First hole band in a continuum model of alternately twisted trilayer WSe₂ at 4.5°

Take a moiré period of 4.2 nm and a mass of 0.43 mₑ, rounded so that a wave p = (h, j), in reciprocal vectors 60° apart, costs 264|p|² = 264(h² + hj + j²) meV. Summing over g = (1, 0), (−1, 1), (0, −1), and with illustrative couplings, one valley's holes see −16 Σ cos(g·r + 50°) in layer 1, −32 Σ cos(g·r − 50°) in layer 2 and −16 Σ cos(g·r + 50°) in layer 3. Tunnelling out of layer 2 multiplies by −13 Σ exp(iq·r), over q = (−1/3, −1/3), (2/3, −1/3), (−1/3, 2/3). Bloch vector k has p = k + G + K in layers 1 and 3 and k + G − K in layer 2, with K = (1/3, 1/3). G is any reciprocal vector. With bands E₁(k) ≤ E₂(k) ≤ …, bound the first one's width W and the gap Δ = min E₂ − max E₁, and test whether the band is topological.

Bounds not marked as approximate are rounded outwards (lower ones down, upper ones up), scaled squared distances up and margins down. Percentages and bounds on W and Δ come from the printed numbers.

The potential is at least −61.8 and the tunnelling at most 55.2 in norm, so H ≥ 264|p|² − 117. Using that on the waves beyond a cutoff, in the Schur complement, gives a lower matrix to set against Ritz's. At Γ and ±K, combine each wave with its turns by 120°, which takes (1, 0) to (−1, 1), and by 240°, weighted by 1, ωᵐ and ω²ᵐ, with ω = exp(2πi/3). H conserves this rotation index m, and the waves with |p|² ≤ 1/3 give these small matrices:

k | m | layer: diagonal entry | size of coupling | lowest level ≤ | with more waves
Γ | 0 | 1: 88 − 16 cos 50° ≈ 77.72; 2: 88 − 32 cos 50° ≈ 67.43; 3: 88 − 16 cos 50° ≈ 77.72 | 26, 26 | 35.5 | [31.0, 31.1]
Γ | 1 | 1: 88 − 16 cos 170° ≈ 103.76; 2: 88 − 32 cos 170° ≈ 119.51; 3: 88 − 16 cos 170° ≈ 103.76 | 13, 13 | 91.7 | [84.9, 85.0]
Γ | 2 | 1: 88 − 16 cos 290° ≈ 82.53; 2: 88 − 32 cos 290° ≈ 77.06; 3: 88 − 16 cos 290° ≈ 82.53 | 13, 13 | 61.3 | [60.0, 60.1]
K | 0 | 1: 88 − 16 cos 50° ≈ 77.72; 2: 0; 3: 88 − 16 cos 50° ≈ 77.72 | 13√3, 13√3 | −11.3 | [−17.8, −17.7]
K | 1 | 1: 88 − 16 cos 290° ≈ 82.53; 3: 88 − 16 cos 290° ≈ 82.53 | 0 | 82.6 | [78.5, 78.6]
K | 2 | 1: 88 − 16 cos 170° ≈ 103.76; 3: 88 − 16 cos 170° ≈ 103.76 | 0 | 103.8 | [97.6, 97.7]
−K | 0 | 1: 0; 2: 88 − 32 cos 50° ≈ 67.43; 3: 0 | 13√3, 13√3 | −12.6 | [−15.4, −15.3]
−K | 1 | 2: 88 − 32 cos 290° ≈ 77.06 | – | 77.1 | [72.2, 72.3]
−K | 2 | 2: 88 − 32 cos 170° ≈ 119.51 | – | 119.6 | [109.1, 109.2]

In the whole zone |k| ≤ 1/√3, and one lower matrix serves for all levels below 79 if the omitted waves lie higher:

waves | omitted waves at least | upper − lower for E₁ and E₂ at the corners
36 | 264(√(13/3) − 1/√3)² − 117 ≈ 480 | up to about 0.10
63 | 264(√(19/3) − 1/√3)² − 117 ≈ 876 | up to about 0.0021

The rotations and a mirror with complex conjugation leave 1/6 of the zone, a triangle with corners Γ = (0, 0), K′ = (2/3, −1/3) and K = (1/3, 1/3) (K′ is equivalent to −K). Cut it into cells, and let μ ≤ E₁ be the lower matrix's least eigenvalue. For any point c, μ − 264|k − c|² is concave in k, so its least value at the corners bounds the whole cell. With rounded entries, four triangles give E₁ ≥ −26.9:

corners | μ there | c | 264 × squared distance to c | least difference
Γ, (1/3, −1/6), (1/6, 1/6) | 31.0, 0.6, −1.1 | (0.24, 0.01) | 15.9, 6.2, 4.9 | −6.0
(1/6, 1/6), (1/3, −1/6), K | −1.1, 0.6, −17.8 | (0.33, 0.15) | 6.4, 26.2, 9.1 | −26.9
(1/3, −1/6), (1/2, 0), K | 0.6, −8.7, −17.8 | (0.33, 0.15) | 26.2, 6.9, 9.1 | −26.9
(1/3, −1/6), K′, (1/2, 0) | 0.6, −15.4, −8.7 | (0.61, −0.22) | 17.1, 2.6, 9.6 | −18.3

From above, freeze each cell's lowest state at its centre. Its energy is convex in k, so the corners prove E₁ ≤ 40.8:

corners | frozen state's energy there
Γ, (1/6, −1/12), (1/6, 1/6) | 40.8, 25.4, 8.2
(1/6, −1/12), (1/3, −1/6), (1/6, 1/6) | 21.6, 8.0, 14.8
(1/6, 1/6), (1/3, −1/6), K | 0.4, 29.5, −10.2
(1/3, −1/6), K′, K | 7.0, 2.2, 27.9

E₂ is bounded from below like E₁, after adding to the lower matrix a large multiple of the projector on the centre's lowest state, which has rank one. Conversely, E₁ ≤ −17.742 at K, E₁ ≥ 31.041 at Γ and E₂ ≤ −1.378 at K′, so Δ ≤ −32.419 and W ≥ 48.783. The slack is the distance to that, as a share of it. Now bisect the worst cell repeatedly, each half keeping its parent's bound if that is better. Here the corner values and distances aren't rounded.

triangles, at most | min E₁ ≥ | max E₁ ≤ | min E₂ ≥ | W ≤ | slack | time
4 | −26.4 | 40.8 | −1.4 | 67.2 | 38% | 0.1 s
16 | −17.772 | 31.047 | −1.380 | 48.819 | 0.074% | 0.4 s

So 48.783 ≤ W ≤ 48.819 and −32.427 ≤ Δ ≤ −32.419 meV. The bands overlap in energy, so these bounds don't show that band 1 is separate, or decide its Chern number.

As the tunnelling varies from its 13 meV, these are the lowest state's m and the least margin by which it lies below the next:

tunnelling | Γ | K | −K
2 | 0, by 12 | 0, by 82 | 0, by 0.38
5 | 0, by 16 | 0, by 84 | 0, by 2.3
12 | 0, by 27 | 0, by 93 | 0, by 12
30 | 0, by 54 | 0, by 119 | 0, by 53